At which order in the interaction does each density-matrix bound fail? Bismuthine (BiH₃), (8e, 7o)

The model geometry is C3v, with these bond lengths in Å: each Bi–H 1.80. Angle: H1–Bi–H2 90°. H is the Coulomb Hamiltonian of 8 electrons in the 7 active orbitals of a ¹A′ CASSCF/def2-SVP (core potential on Bi) solution, with 9 inner orbitals (6 a′, 3 a″) kept full. The orbitals listed are the canonical Hartree–Fock orbitals of this H. This finite model is defined by its integrals in double precision, and its lower bounds say nothing about the continuum.

Orbitals (Cs labels; main atomic weights):
1 (a′): σ(Bi–H); Bi 6s 70%, H 1s 26%
2 (a′): σ(Bi–H1); Bi 6p 43%, H1 1s 37%
3 (a″): σ(Bi–H2, Bi–H3); H2/H3 1s 56%, Bi 6p 43%
4 (a′): σ(Bi–H); Bi 6p 64%, H 1s 22%
5 (a′): σ*(Bi–H1); Bi 6p 55%, H1 1s 29%
6 (a″): σ*(Bi–H2, Bi–H3); Bi 6p 55%, H2/H3 1s 43%
7 (a′): σ*(Bi–H); H 1s 49%, Bi 6p 34%

The determinant Φ with occupations |2222000⟩ lies at −215.2508 hartree. E is H's lowest singlet eigenvalue, in millihartree (mEh) from there, and −E will be called the correlation energy. Now let F be Φ's Fock operator and H(λ) = F + λ(H − F), with integrals again in double precision. E(λ) is its lowest singlet eigenvalue minus ⟨Φ|H(λ)|Φ⟩. How do the lower bounds on E(λ)/λ² depend on λ?

Energy bounds are rounded outwards (lower ones down, upper ones up). The gaps and percentages that follow come from the printed numbers, and are rounded up where marked ≤.

⟨H⟩ is linear in the one- and two-electron density matrices (the moments), so its minimum under conditions that every state obeys is a lower bound, here certified in interval arithmetic. The minimizing moments are called the optimum. With annihilators a, occupations n = a†a and their total N, ⟨B†B⟩ ≥ 0 for any linear combination B of monomials aa (D), a†a† (Q) or a†a (G). For aaa (T1) or a†aa (T2), the three-electron terms cancel in ⟨B†B + BB†⟩ ≥ 0. The moments are spin-invariant, and obey the sum rules ⟨X(N − 8)⟩ = ⟨XS_z⟩ = 0 for X = 1 or a†a.

The orbital energies are −786, −434, −434, −365, 262, 262, 387 mEh. As λ → 0, E/λ² tends to the MP2 energy. In it, moving electrons i,j → a,b gives −c(x² + y² − xy)/Δ, with the repulsion integrals x = (i,a|j,b) and y = (i,b|j,a), the rise Δ in orbital energies, and c = 1, 2 or 4 orderings of the indices. The largest terms are:
2,2 → 5,5: (2,5|2,5) = 77, so −77²/1392 = −4.3
3,3 → 6,6: (3,6|3,6) = 77, so −77²/1392 = −4.3
2,4 → 5,7: (2,5|4,7) = 32 and (2,7|4,5) = 35, so −4×(32² + 35² − 32×35)/1448 = −3.1
3,4 → 6,7: (3,6|4,7) = 32 and (3,7|4,6) = 35, so −4×(32² + 35² − 32×35)/1448 = −3.1
2,3 → 6,7: (2,6|3,7) = −30 and (2,7|3,6) = −30, so −4×(30² + 30² − 30×30)/1517 = −2.4
2,3 → 5,6: (2,5|3,6) = 25 and (2,6|3,5) = 25, so −4×(25² + 25² − 25×25)/1392 = −1.8
2,2 → 7,7: (2,7|2,7) = 53, so −53²/1642 = −1.7
From unrounded integrals, all terms add up to −37.79 (uncertified).

Bounds on E/λ², from above by the numerically exact full-CI state Ψ, with each gap as a share of that correlation energy. Pauli caps each spin orbital at one electron, and – was not solved.
λ | weight of Φ | upper | D+Pauli | DQ | DG | DQG | DQG+T1 | DQG+T1+T2
1/32 | 0.99997 | −38.232 | −29558 (77212%) | −80.2 (110%) | −42.67 (12%) | −40.26 (5.3%) | −38.840 (1.6%) | –
1/16 | 0.99990 | −38.683 | −15076 (38873%) | −80.5 (108%) | −43.21 (12%) | −40.74 (5.3%) | −39.292 (1.6%) | –
1/8 | 0.9996 | −39.6192 | −7836 (19678%) | −81.1 (105%) | −44.34 (12%) | −41.73 (5.3%) | −40.231 (1.5%) | −39.6194 (≤ 0.00051%)
1/4 | 0.9981 | −41.6377 | −4225 (10047%) | −82.6 (98%) | −46.81 (12%) | −43.88 (5.4%) | −42.260 (1.5%) | −41.6381 (0.00096%)
1/2 | 0.9904 | −46.3758 | −2447 (5176%) | −86.2 (86%) | −52.75 (14%) | −48.93 (5.5%) | −47.066 (1.5%) | −46.3779 (0.0045%)
1 | 0.936 | −60.0241 | −1619 (2597%) | −96.4 (61%) | −71.26 (19%) | −63.47 (5.7%) | −61.114 (1.8%) | −60.0454 (0.035%)
2 | 0.216 | −131.044 | −1098 (738%) | −397 (203%) | −161.9 (24%) | −138.84 (5.9%) | −133.52 (1.9%) | −131.638 (0.45%)
−1/2 | 0.9954 | −31.9419 | −4245 (13190%) | −84.5 (165%) | −35.47 (11%) | −33.601 (5.2%) | −32.528 (1.8%) | −31.9429 (0.0031%)
−1 | 0.986 | −27.7117 | −2500 (8921%) | −96.3 (248%) | −30.71 (11%) | −29.161 (5.2%) | −28.277 (2.0%) | −27.7155 (0.014%)
seconds at λ = 1 | – | – | 0.04 | 0.1 | 0.2 | 0.1 | 0.3 | 2.1

If a gap in E goes as λᵖ, then doubling λ multiplies the gap in E/λ² by 2ᵖ⁻².
conditions | λ | p
D+Pauli | 1/32 to 1/16 | 2 + log₂(15037.317/29519.768) = 1.0
DQ | 1/32 to 1/16 | 2 + log₂(41.817/41.968) = 2.0
DG | 1/32 to 1/16 | 2 + log₂(4.527/4.438) = 2.0
DQG | 1/32 to 1/16 | 2 + log₂(2.057/2.028) = 2.0
DQG+T1 | 1/32 to 1/16 | 2 + log₂(0.609/0.608) = 2.0
DQG+T1+T2 | 1/2 to 1 | 2 + log₂(0.0213/0.0021) = 5.3
To judge by these couplings: D+Pauli fails already at first order; DQ, DG, DQG and DQG+T1 get the second-order (MP2) term wrong; DQG+T1+T2 has an error that falls much faster than λ².

An eigenvalue is the least value of a condition's mean square over B with coefficients of norm 1. These are uncertified, like the moments below (– if above −10⁻⁵).
λ | 1/8 | 1/4 | 1/2 | 1 | 2 | −1/2 | −1
G at the DQ optimum | −0.0018 | −0.0069 | −0.027 | −0.11 | −2.0 | −0.022 | −0.10
T1 at the DQG optimum | −0.00003 | −0.00014 | −0.00065 | −0.0035 | −0.095 | −0.00034 | −0.0010
T2 at the DQG optimum | −0.00005 | −0.00023 | −0.0010 | −0.0053 | −0.15 | −0.00055 | −0.0017

At λ = 1/4, the DQ optimum violates G, for example on orbitals 5 [σ*(Bi–H1)] and 7 [σ*(Bi–H)]. Take B₁ = a†₇↑a₅↓ and B₂ = a†₅↑a₇↓.
rounded mean of | Ψ | DQ
B₁†B₁ = n₅↓(1−n₇↑) = n₅↓ − n₅↓n₇↑ | 0.0005 | 0.0001
B₂†B₂ = (1−n₅↑)n₇↓ = n₇↓ − n₅↑n₇↓ | 0.0004 | 0.0000
B₁†B₂ = a†₅↓a₇↑a†₅↑a₇↓ = −a†₅↑a†₅↓a₇↓a₇↑ | −0.0003 | −0.0010
In the last column B₂ has a mean square of about zero, which by Cauchy–Schwarz leaves no room for such a cross term. For B = B₁ + B₂, ⟨B†B⟩ = 0.0001 + 0.0000 − 2×0.0010 = −0.0019, against 0.0003 in Ψ.

At λ = 1/4, the DQG optimum violates T1, for example on orbitals 2 [σ(Bi–H1)], 3 [σ(Bi–H2, Bi–H3)], 5 [σ*(Bi–H1)], 6 [σ*(Bi–H2, Bi–H3)] and 7 [σ*(Bi–H)]. Take B₁ = a₆↑a₅↑a₃↑ and B₂ = a₇↑a₅↑a₂↑ (braces are anticommutators).
rounded mean of | Ψ | DQG
{B₁†, B₁} = n₃↑n₅↑n₆↑ + (1−n₃↑)(1−n₅↑)(1−n₆↑) = 1 − n₃↑ − n₅↑ − n₆↑ + n₃↑n₅↑ + n₃↑n₆↑ + n₅↑n₆↑ | 0.000192 | 0.000180
{B₂†, B₂} = n₂↑n₅↑n₇↑ + (1−n₂↑)(1−n₅↑)(1−n₇↑) | 0.000109 | 0.000077
{B₁†, B₂} = [n₅↑ + (1−n₅↑)]a†₃↑a†₆↑a₇↑a₂↑ = a†₃↑a†₆↑a₇↑a₂↑ | 0.000141 | 0.000148
In the last column the cross term's size exceeds the Cauchy–Schwarz limit √(0.000180×0.000077) = 0.000118. For B = B₁ − B₂, ⟨B†B + BB†⟩ = 0.000180 + 0.000077 − 2×0.000148 = −0.000039, against 0.000019 in Ψ.

At λ = 1/4, the DQG optimum violates T2, for example on orbitals 2 [σ(Bi–H1)], 3 [σ(Bi–H2, Bi–H3)], 5 [σ*(Bi–H1)] and 7 [σ*(Bi–H)]. Take B₁ = a†₂↓a₅↑a₃↑, B₂ = a†₃↓a₇↑a₂↑ and B₃ = a†₃↓a₅↑a₂↑, with {B₁†, B₂} = 0.
rounded mean of | Ψ | DQG
{B₁†, B₁} = (1−n₂↓)n₃↑n₅↑ + n₂↓(1−n₃↑)(1−n₅↑) = n₂↓ − n₂↓n₃↑ − n₂↓n₅↑ + n₃↑n₅↑ | 0.000822 | 0.000808
{B₂†, B₂} = n₂↑(1−n₃↓)n₇↑ + (1−n₂↑)n₃↓(1−n₇↑) | 0.000550 | 0.000485
{B₃†, B₃} = n₂↑(1−n₃↓)n₅↑ + (1−n₂↑)n₃↓(1−n₅↑) | 0.000297 | 0.000182
{B₁†, B₃} = −[n₅↑ + (1−n₅↑)]a†₃↑a†₃↓a₂↓a₂↑ = −a†₃↑a†₃↓a₂↓a₂↑ | −0.000175 | −0.000209
{B₂†, B₃} = [n₂↑(1−n₃↓) − (1−n₂↑)n₃↓]a†₇↑a₅↑ = (n₂↑ − n₃↓)a†₇↑a₅↑ | −0.000278 | −0.000285
For B = B₁ + 2B₂ + 3B₃, the last column gives ⟨B†B + BB†⟩ = 0.000808 + 4×0.000485 + 9×0.000182 − 6×0.000209 − 12×0.000285 = −0.000288, against 0.001309 in Ψ.

At λ = 2, the DQ optimum violates G, for example on orbitals 3 [σ(Bi–H2, Bi–H3)] and 6 [σ*(Bi–H2, Bi–H3)]. Take B₁ = a†₆↑a₃↓ and B₂ = a†₃↑a₆↓.
rounded mean of | Ψ | DQ
B₁†B₁ = n₃↓(1−n₆↑) = n₃↓ − n₃↓n₆↑ | 0.597 | −0.060
B₂†B₂ = (1−n₃↑)n₆↓ = n₆↓ − n₃↑n₆↓ | 0.292 | −0.060
B₁†B₂ = a†₃↓a₆↑a†₃↑a₆↓ = −a†₃↑a†₃↓a₆↓a₆↑ | 0.313 | 0.929
The last column's −0.060 for B₁ is already impossible, and the cross term makes it worse. For B = B₁ − B₂, ⟨B†B⟩ = −0.060 − 0.060 − 2×0.929 = −1.978, against 0.263 in Ψ.

At λ = −1, the DG optimum violates Q, for example on orbitals 1 [σ(Bi–H)], 5 [σ*(Bi–H1)] and 6 [σ*(Bi–H2, Bi–H3)]. Take B₁ = a†₅↑a†₅↓, B₂ = a†₆↑a†₆↓ and B₃ = a†₁↑a†₁↓.
rounded mean of | Ψ | DG
B₁†B₁ = (1−n₅↑)(1−n₅↓) = 1 − n₅↑ − n₅↓ + n₅↑n₅↓ | 0.9935 | 0.9939
B₂†B₂ = (1−n₆↑)(1−n₆↓) = 1 − n₆↑ − n₆↓ + n₆↑n₆↓ | 0.9935 | 0.9939
B₃†B₃ = (1−n₁↑)(1−n₁↓) = 1 − n₁↑ − n₁↓ + n₁↑n₁↓ | 0.0007 | 0.0006
B₁†B₂ = a₅↓a₅↑a†₆↑a†₆↓ = a†₆↑a†₆↓a₅↓a₅↑ | 0.0020 | 0.0020
B₁†B₃ = a₅↓a₅↑a†₁↑a†₁↓ = a†₁↑a†₁↓a₅↓a₅↑ | 0.0161 | 0.0267
B₂†B₃ = a₆↓a₆↑a†₁↑a†₁↓ = a†₁↑a†₁↓a₆↓a₆↑ | 0.0161 | 0.0267
For B = B₁ + B₂ − 26B₃, the last column gives ⟨B†B⟩ = 0.9939 + 0.9939 + 676×0.0006 + 2×0.0020 − 52×0.0267 − 52×0.0267 = −0.3794, against 0.7898 in Ψ.

The DQ gap is 3.2 times the DG gap with repulsion (λ = 1), and 23 times it with attraction (λ = −1).